Quantum energy of scalar vibrations on a three-dimensional net with coordination 2, 3 and 4 at T = 1/4

The infinite net has sites A to E in each cell (r₁,r₂,r₃). The bonds are A–B, A–C, A–E(0,0,−1), B–C(−1,0,0), B–E, C–D(0,1,0), C–E, D–E and their translates, where a bare letter means cell 0. Each site has one displacement u, with mass 1. Bonds have energy ½κ(u − u′)², with κ = 1 on every bond. With ħ and Boltzmann's constant 1, bound W, the excess of the quantum over the classical mean energy per mode.

Bounds are rounded outwards (lower ones down, upper ones up), and the gaps between them come from the printed numbers.

W is the mean of g = T(y coth y − 1), y = 2√x, over the eigenvalues x = ω² of D, the matrix of force constants. As a sum of 2Tx/(x + ν²) over Matsubara frequencies ν, g(x) has derivatives of alternating sign. The absolute entries of D map the site weights (3, 3, 4, 2, 4) to (20, 20, 28, 12, 28), at most 7 times as much, so x ≤ 7.

Summing the squares in a row of Dᵏ gives the diagonal of D²ᵏ.
At A and B, D²: 3² + 3×1² = 12; D⁴: 12² + 2×7² + 6² + 2² + 6×1² = 288; D⁶: 56² + 44² + 43² + 33² + 21² + 11² + 3×10² + 2×9² + 3×2² + 10×1² = 9056.
At C and E, D²: 4² + 4×1² = 20; D⁴: 20² + 8² + 2×7² + 6² + 2² + 6×1² = 608; D⁶: 108² + 56² + 44² + 43² + 33² + 21² + 3×11² + 3×10² + 2×2² + 12×1² = 20798.
At D, D²: 2² + 2×1² = 6; D⁴: 3×6² + 6×1² = 114; D⁶: 2×33² + 24² + 2×10² + 4×9² + 2×2² + 10×1² = 3296.

For k = 0, 1, …, the moments mₖ = ⟨xᵏ⟩ begin 1, 16/5, 14, 352/5, 1906/5, 10796/5, 63004/5, 75088. The means of (7 − x)xᵏ begin 19/5, 42/5, 138/5, 558/5, 2546/5, 12568/5.

A Gauss, Radau or Lobatto rule replaces the spectrum by a few weighted nodes with the same moments up to order K, fixing none, one or both ends of x's range as nodes. The others are the roots of a polynomial that is orthogonal under the weight which vanishes at those ends. The rule integrates a Hermite interpolant of g, whose remainder has one sign, so rules with a node at 0 give lower bounds and the others upper bounds.
K = 1: Lobatto gives (19/35) g(0) + (16/35) g(7), so W ≥ 0.490.
   Gauss gives g(16/5), so W ≤ 0.646.
K = 2: Radau gives (47/175) g(0) + (128/175) g(35/8), so W ≥ 0.582.
   Radau gives (361/455) g(42/19) + (94/455) g(7) ≈ 0.395 + 0.222, so W ≤ 0.617.
K = 3: Lobatto gives (143/805) g(0) + 0.6883 g(23/7) + (61/455) g(7) ≈ 0 + 0.4526 + 0.1438, so W ≥ 0.5964.
   Gauss, from the roots of 47x² − 320x + 366, gives 0.55238 g(1.4545) + 0.44762 g(5.3541) ≈ 0.2004 + 0.4061, so W ≤ 0.6065.
K = 4: Radau, from the roots of x² − 8x + 13, gives (7/65) g(0) + 0.55274 g(4 − √3) + 0.339566 g(4 + √3) ≈ 0 + 0.28004 + 0.32165, so W ≥ 0.6016.
   Radau, from the roots of 143x² − 801x + 732, gives 0.44090 g(1.1499) + 0.4790 g(4.451) + (427/5330) g(7) ≈ 0.1327 + 0.3858 + 0.0860, so W ≤ 0.6045.
K = 5: Lobatto, from the roots of 183x² − 1247x + 1666, gives 0.077757 g(0) + 0.47890 g(1.8245) + 0.38659 g(4.9897) + 0.056753 g(7) ≈ 0 + 0.20664 + 0.33524 + 0.06089, so W ≥ 0.60277.
   Gauss, from the roots of 1281x³ − 13162x² + 36493x − 22692, gives 0.3268 g(0.8738) + 0.429221 g(3.35101) + 0.24399 g(6.0500) ≈ 0.07848 + 0.28608 + 0.23910, so W ≤ 0.60366.
K = 6: Radau, from the roots of 11346x³ − 129381x² + 425650x − 367429, gives 0.04878 g(0) + 0.377847 g(1.35495) + 0.3698510 g(3.865926) + 0.203518 g(6.18235) ≈ 0 + 0.129670 + 0.271416 + 0.202162, so W ≥ 0.60324.
   Radau, from the roots of 27204x³ − 249501x² + 606863x − 328260, gives 0.276153 g(0.757145) + 0.401709 g(2.87928) + 0.287170 g(5.53505) + 0.034968 g(7) ≈ 0.058741 + 0.241161 + 0.266071 + 0.037519, so W ≤ 0.60350.

Gaps are relative to the last row's midpoint, W ≈ 0.603, and some odd K are skipped.
K | W ≥ | W ≤ | gap/W
6 | 0.60324 | 0.60350 | 0.043%
7 | 0.603327 | 0.603408 | 0.013%
8 | 0.603368 | 0.603392 | 0.0040%
10 | 0.6033800 | 0.6033824 | 0.00040%
12 | 0.60338124 | 0.60338148 | 4.0×10⁻⁵%
These rules and 16 exact moments took 0.1 s. The Wigner–Kirkwood series begins 16/15 − 56/45 + 11264/4725 − 121984/23625 ≈ −2.957, with growing terms. At K = 8, knowing only x ≤ 14 gives W ≤ 0.603399, and having no ceiling W ≤ 0.603408, which multiply the gap by 1.3 and 1.7.

Taking diagonal elements on D alone, with moments 1, 2, 6, 24, 114, 596, …, bounds its kinetic energy per coordinate: 0.340814206 ≤ ⟨p²/2m⟩ ≤ 0.340814301, where classically it is 1/8.